Closed walks for free fermions on the infinite diamond-decorated square lattice

Each site has one fermion mode, and the number of particles is free. Letters name the sites of a cell, subscripts give the cell's coordinates, and H is the sum of h over all translations. Enclose the ground-state energy per cell, e₀, for
  (a) h = (−a₀₀†b₀₀ − a₀₀†c₀₀ − b₀₀†a₁₀ − c₀₀†a₁₀ − a₀₀†d₀₀ − a₀₀†f₀₀ − d₀₀†a₀₁ − f₀₀†a₀₁ − 2b₀₀†c₀₀ − 2d₀₀†f₀₀ + h.c.)
  (b) h = (−a₀₀†b₀₀ − a₀₀†c₀₀ − b₀₀†a₁₀ − c₀₀†a₁₀ − a₀₀†d₀₀ − a₀₀†f₀₀ − d₀₀†a₀₁ − f₀₀†a₀₁ − b₀₀†c₀₀ − d₀₀†f₀₀ + h.c.) + b₀₀†b₀₀ + c₀₀†c₀₀ + d₀₀†d₀₀ + f₀₀†f₀₀
  (c) h = (−a₀₀†b₀₀ − a₀₀†c₀₀ − b₀₀†a₁₀ − c₀₀†a₁₀ − a₀₀†d₀₀ − a₀₀†f₀₀ − d₀₀†a₀₁ − f₀₀†a₀₁ + b₀₀†c₀₀ + d₀₀†f₀₀ + h.c.) − a₀₀†a₀₀ − b₀₀†b₀₀ − c₀₀†c₀₀ − d₀₀†d₀₀ − f₀₀†f₀₀
  (d) h = (−a₀₀†b₀₀ − a₀₀†c₀₀ − b₀₀†a₁₀ − c₀₀†a₁₀ − a₀₀†d₀₀ − a₀₀†f₀₀ − d₀₀†a₀₁ − f₀₀†a₀₁ − 3b₀₀†c₀₀ − 3d₀₀†f₀₀ + h.c.) − a₀₀†a₀₀ + b₀₀†b₀₀ + c₀₀†c₀₀ + d₀₀†d₀₀ + f₀₀†f₀₀

Bounds, including intermediate ones, are rounded outwards (lower ones down, upper ones up). Percentages come from the rounded numbers as printed.

(a) Let T be the one-particle matrix, with traces per cell. Filling its negative levels gives e₀ = (tr T − S)/2, with S = tr |T|. S is bounded through the traces of powers of T, which are sums over closed walks. Here tr T = 0. Applied to each site's unit vector, T, T² and T³ give the nonzero amplitudes (with × marking repeats)
  site a: {−1 ×8}, {2 ×12, 8}, {−16, −14 ×8, −4 ×4, −2 ×24}
  site b (and c, d, f, in another order): {−2, −1 ×2}, {1 ×12, 2 ×3, 6}, {−16, −14 ×2, −8, −4 ×12, −2 ×6}
Their squared norms add up to tr T² = 8 + 4·6 = 32, tr T⁴ = 112 + 4·60 = 352 and tr T⁶ = 1984 + 4·928 = 5696. By Hölder's inequality, √((tr T²)³/tr T⁴) ≤ S ≤ √(n tr T²) for n sites. That is √(32³/352) ≤ S ≤ √(5·32), or 9.6483 ≤ S ≤ 12.6492.

By the rows' sums of absolute values, every level has a size x between 0 and 8. Sum over the levels a polynomial that is nonnegative there, and whose only odd power is x:
  (2x − 5)²(8 − x)(x + 13) = −4x⁴ + 491x² − 2205x + 2600, so S ≤ (−4·352 + 491·32 + 2600·5)/2205 ≤ 12.3828
  (x² − 6x + 8)²(x² + 12x + 44) = x⁶ − 48x⁴ + 1200x² − 3456x + 2816, so S ≤ (5696 − 48·352 + 1200·32 + 2816·5)/3456 = 215/18 ≤ 11.9445
  x(x − 3)²(8 − x)(7x² + 98x + 363) = −7x⁶ + 610x⁴ − 13635x² + 26136x, so S ≥ (7·5696 − 610·352 + 13635·32)/26136 ≥ 10.0042
Finally, e₀ = −S/2.

Hence −5.9723 ≤ e₀ ≤ −5.0021, a gap of 19% of the upper bound's depth below the spectrum's mean (at 0). A grid of wavevectors gives −5.910 (uncertified).

(b) Here tr T = 4. Applied to each site's unit vector, T, T² and T³ give the nonzero amplitudes
  site a: {−1 ×8}, {2 ×4, 8}, {−10 ×8, −2 ×24}
  site b (and c, d, f): {−1 ×3, 1}, {1 ×12, 4}, {−10 ×2, −4, −2 ×6, 4}
So tr T² = 8 + 4·4 = 24, tr T⁴ = 80 + 4·28 = 192 and tr T⁶ = 896 + 4·256 = 1920. By Hölder's inequality, √(24³/192) ≤ S ≤ √(5·24), or 8.4852 ≤ S ≤ 10.9545.

Now x ≤ 8:
  (x − 2)²(8 − x)(x + 12) = −x⁴ + 108x² − 400x + 384, so S ≤ (−192 + 108·24 + 384·5)/400 = 54/5 = 10.8
  (x² − 5x + 5)²(x² + 10x + 30) = x⁶ − 35x⁴ + 575x² − 1250x + 750, so S ≤ (1920 − 35·192 + 575·24 + 750·5)/1250 = 51/5 = 10.2
  x(x − 3)²(8 − x)(7x² + 98x + 363) = −7x⁶ + 610x⁴ − 13635x² + 26136x, so S ≥ (7·1920 − 610·192 + 13635·24)/26136 = 1035/121 ≥ 8.5537
Finally, e₀ = (4 − S)/2.

Hence −3.1 ≤ e₀ ≤ −2.2768, a gap of 19% of the upper bound's depth below the spectrum's mean (at 2). A grid of wavevectors gives −2.710.

(c) Here tr T = −5. Applied to each site's unit vector, T, T² and T³ give the nonzero amplitudes
  site a: {−1 ×9}, {1 ×8, 2 ×4, 9}, {−17, −11 ×8, −4 ×4, −2 ×24}
  site b (and c, d, f): {−1 ×3, 1}, {1 ×14, 4}, {−11 ×2, −6, −2 ×6, −1 ×12, 2}
So tr T² = 9 + 4·4 = 25, tr T⁴ = 105 + 4·30 = 225 and tr T⁶ = 1417 + 4·318 = 2689. By Hölder's inequality, √(25³/225) ≤ S ≤ √(5·25), or 8.3333 ≤ S ≤ 11.1804.

Now x ≤ 9:
  (x − 2)²(9 − x)(x + 13) = −x⁴ + 129x² − 484x + 468, so S ≤ (−225 + 129·25 + 468·5)/484 = 1335/121 ≤ 11.0331
  (x² − 5x + 5)²(x² + 10x + 30) = x⁶ − 35x⁴ + 575x² − 1250x + 750, so S ≤ (2689 − 35·225 + 575·25 + 750·5)/1250 = 10.3512
  x(x − 3)²(9 − x)(5x² + 75x + 288) = −5x⁶ + 522x⁴ − 12069x² + 23328x, so S ≥ (5·2689 − 522·225 + 12069·25)/23328 ≥ 8.4756
Finally, e₀ = (−5 − S)/2.

Hence −7.6756 ≤ e₀ ≤ −6.7378, a gap of 22% of the upper bound's depth below the spectrum's mean (at −5/2). A grid of wavevectors gives −7.263.

(d) Here tr T = 3. Applied to each site's unit vector, T, T² and T³ give the nonzero amplitudes
  site a: {−1 ×9}, {2 ×4, 3 ×8, 9}, {−33, −17 ×8, −8 ×4, −2 ×24}
  site b (and c, d, f): {−3, −1 ×2, 1}, {−4, 1 ×12, 3 ×2, 12}, {−46, −17 ×2, −5 ×12, −2 ×6, 18}
So tr T² = 9 + 4·12 = 57, tr T⁴ = 169 + 4·190 = 929 and tr T⁶ = 3753 + 4·3342 = 17121. By Hölder's inequality, √(57³/929) ≤ S ≤ √(5·57), or 14.1190 ≤ S ≤ 16.8820.

Now x ≤ 9:
  (x − 3)²(9 − x)(x + 15) = −x⁴ + 162x² − 864x + 1215, so S ≤ (−929 + 162·57 + 1215·5)/864 = 3595/216 ≤ 16.6436
  (x² − 6x + 8)²(x² + 12x + 44) = x⁶ − 48x⁴ + 1200x² − 3456x + 2816, so S ≤ (17121 − 48·929 + 1200·57 + 2816·5)/3456 ≤ 15.9170
Finally, e₀ = (3 − S)/2.

Hence −6.4585 ≤ e₀ ≤ −5.5595, a gap of 13% of the upper bound's depth below the spectrum's mean (at 3/2). A grid of wavevectors gives −6.298.